Spin conditions in density-matrix bounds: the H₄⁻ star at 1.6 Å, (5e, 4o)

The 4 protons are one at the centre (last) and 3 equally spaced on a circle of radius 1.6 Å about it. H is the Coulomb Hamiltonian of 5 electrons in the 4 natural orbitals of a ²B₂ CASSCF/cc-pVDZ solution. This finite model is defined by its integrals in double precision, and its lower bounds say nothing about the continuum.

Orbitals (C2v labels; main atomic weights):
1 (a₁): σ; H1 1s 59%, H4 1s 36%
2 (a₁): σ; H2/H3 1s 67%, H1 1s 18%
3 (b₂): nonbonding; H2/H3 1s 99%
4 (a₁): σ*; H4 1s 49%, H2/H3 1s 29%

The determinant Φ with occupations |2210⟩ and unpaired spins up lies at −1.9688 hartree. E is H's lowest doublet eigenvalue, in millihartree (mEh) from there, and −E will be called the correlation energy. How much does each way of imposing the spin tighten the lower bound, and can the bounds order the doublet and the quartet of this H?

Energy bounds are rounded outwards (lower ones down, upper ones up). The gaps and percentages that follow come from the printed numbers, and are rounded up where marked ≤.

⟨H⟩ is linear in the one- and two-electron density matrices (the moments), so its minimum under conditions that every state obeys is a lower bound, here certified in interval arithmetic. The minimizing moments are called the optimum. With annihilators a, occupations n = a†a and their total N, ⟨B†B⟩ ≥ 0 for any linear combination B of monomials aa (D), a†a† (Q) or a†a (G). For aaa (T1) or a†aa (T2), the three-electron terms cancel in ⟨B†B + BB†⟩ ≥ 0. T2′ is ⟨B†B + CC†⟩ ≥ 0, where C is of type a†aa and B adds single annihilators to it.

Full CI (9 ²B₂ functions) gives a state Ψ with the leading weights |2210⟩ 0.8841, |2111⟩ 0.0835, |2012⟩ 0.0238, |0212⟩ 0.0082, |1112⟩ 0.0003 and occupations 1.983, 1.869, 1.000, 0.148. Ψ proves E ≤ −59.456 and is numerically exact, so a lower bound's gap to that is its own slack. The lowest quartet (⁴B₂, led by |2111⟩ 0.852, |1211⟩ 0.148) is at most 68.505.

With only ⟨X(N − 5)⟩ = 0, for X = 1 or a†a, every spin is admitted. ⟨X(S_z − 1/2)⟩ = 0 admits every S ≥ 1/2. ⟨S²⟩ = 3/4 can also be put on spin-averaged moments. One can also fix ⟨S²⟩ together with any S_z of the doublet. In the top component, S_z = 1/2, which is Ψ's and has 3 ↑ and 2 ↓ electrons, ⟨S₋S₊⟩ = 3/4 − 1/2×3/2 = 0, so ⟨XS₊⟩ = 0 as well.

Lower bounds on E, with gaps over the correlation energy:
imposed | moments | DQG | DQG+T1 | DQG+T1+T2′ | seconds | ⟨S²⟩ at DQG
no spin | 53 | −66.00 (11%) | −61.197 (2.9%) | −59.497 (0.069%) | 0.07/0.1/0.2 | 0.58
S², averaged | 53 | −62.27 (4.7%) | −60.529 (1.8%) | −59.497 (0.069%) | 0.06/0.08/0.2 | 0.75
S_z = 1/2 alone | 114 | −59.457 (≤ 0.0017%) | −59.457 (≤ 0.0017%) | −59.457 (≤ 0.0017%) | 0.09/0.1/0.3 | 0.75
S², S_z = 1/2, S₊ | 114 | −59.457 (≤ 0.0017%) | −59.457 (≤ 0.0017%) | −59.457 (≤ 0.0017%) | 0.09/0.1/0.3 | 0.75

The top component closes 99.96% of the averaged DQG gap.

With averaged moments, the DQG optimum violates T1, for example on orbitals 1, 2 [σ] and 4 [σ*]. Take B₁ = a₄↓a₂↑a₁↑ and B₂ = a₄↑a₂↓a₁↑ (braces are anticommutators).
rounded mean of | averaged Ψ | DQG
{B₁†, B₁} = n₁↑n₂↑n₄↓ + (1−n₁↑)(1−n₂↑)(1−n₄↓) = 1 − n₁↑ − n₂↑ − n₄↓ + n₁↑n₂↑ + n₁↑n₄↓ + n₂↑n₄↓ | 0.014 | 0.007
{B₂†, B₂} = n₁↑n₂↓n₄↑ + (1−n₁↑)(1−n₂↓)(1−n₄↑) | 0.014 | 0.007
{B₁†, B₂} = [n₁↑ + (1−n₁↑)]a†₂↑a†₄↓a₄↑a₂↓ = a†₂↑a†₄↓a₄↑a₂↓ | 0.014 | 0.012
In the last column the cross term's size exceeds the Cauchy–Schwarz limit √(0.007×0.007) = 0.007. For B = B₁ − B₂, ⟨B†B + BB†⟩ = 0.007 + 0.007 − 2×0.012 = −0.010, against 0.000 in the averaged Ψ.

With averaged moments, the DQG optimum violates T2, for example on orbitals 2 [σ], 3 [nonbonding] and 4 [σ*]. Take B₁ = a†₂↓a₄↑a₃↑ and B₂ = a†₄↓a₄↑a₃↑.
rounded mean of | averaged Ψ | DQG
{B₁†, B₁} = (1−n₂↓)n₃↑n₄↑ + n₂↓(1−n₃↑)(1−n₄↑) = n₂↓ − n₂↓n₃↑ − n₂↓n₄↑ + n₃↑n₄↑ | 0.454 | 0.451
{B₂†, B₂} = n₃↑n₄↑(1−n₄↓) + (1−n₃↑)(1−n₄↑)n₄↓ | 0.014 | −0.002
{B₁†, B₂} = −[n₃↑n₄↑ − (1−n₃↑)(1−n₄↑)]a†₄↓a₂↓ = (1 − n₃↑ − n₄↑)a†₄↓a₂↓ | 0.064 | 0.057
The last column's −0.002 for B₂ is already impossible, and the cross term makes it worse. For B = B₁ − 5B₂, ⟨B†B + BB†⟩ = 0.451 − 25×0.002 − 10×0.057 = −0.169, against 0.164 in the averaged Ψ.

The quartet is bounded with averaged moments and ⟨S²⟩ = 15/4. With the top component's bounds and the two trial energies, that encloses its height above the doublet.
conditions | quartet ≥ | at least | at most
DQG | 68.504 | 68.504 − (−59.456) = 127.960 | 68.505 − (−59.457) = 127.962
DQG+T1 | 68.504 | 68.504 − (−59.456) = 127.960 | 68.505 − (−59.457) = 127.962
DQG+T1+T2′ | 68.504 | 68.504 − (−59.456) = 127.960 | 68.505 − (−59.457) = 127.962
DQG proves that the doublet is the lower of the two in these orbitals, and the last rung pins the splitting to a width of 0.002, or 0.0016% of the trial energies' difference.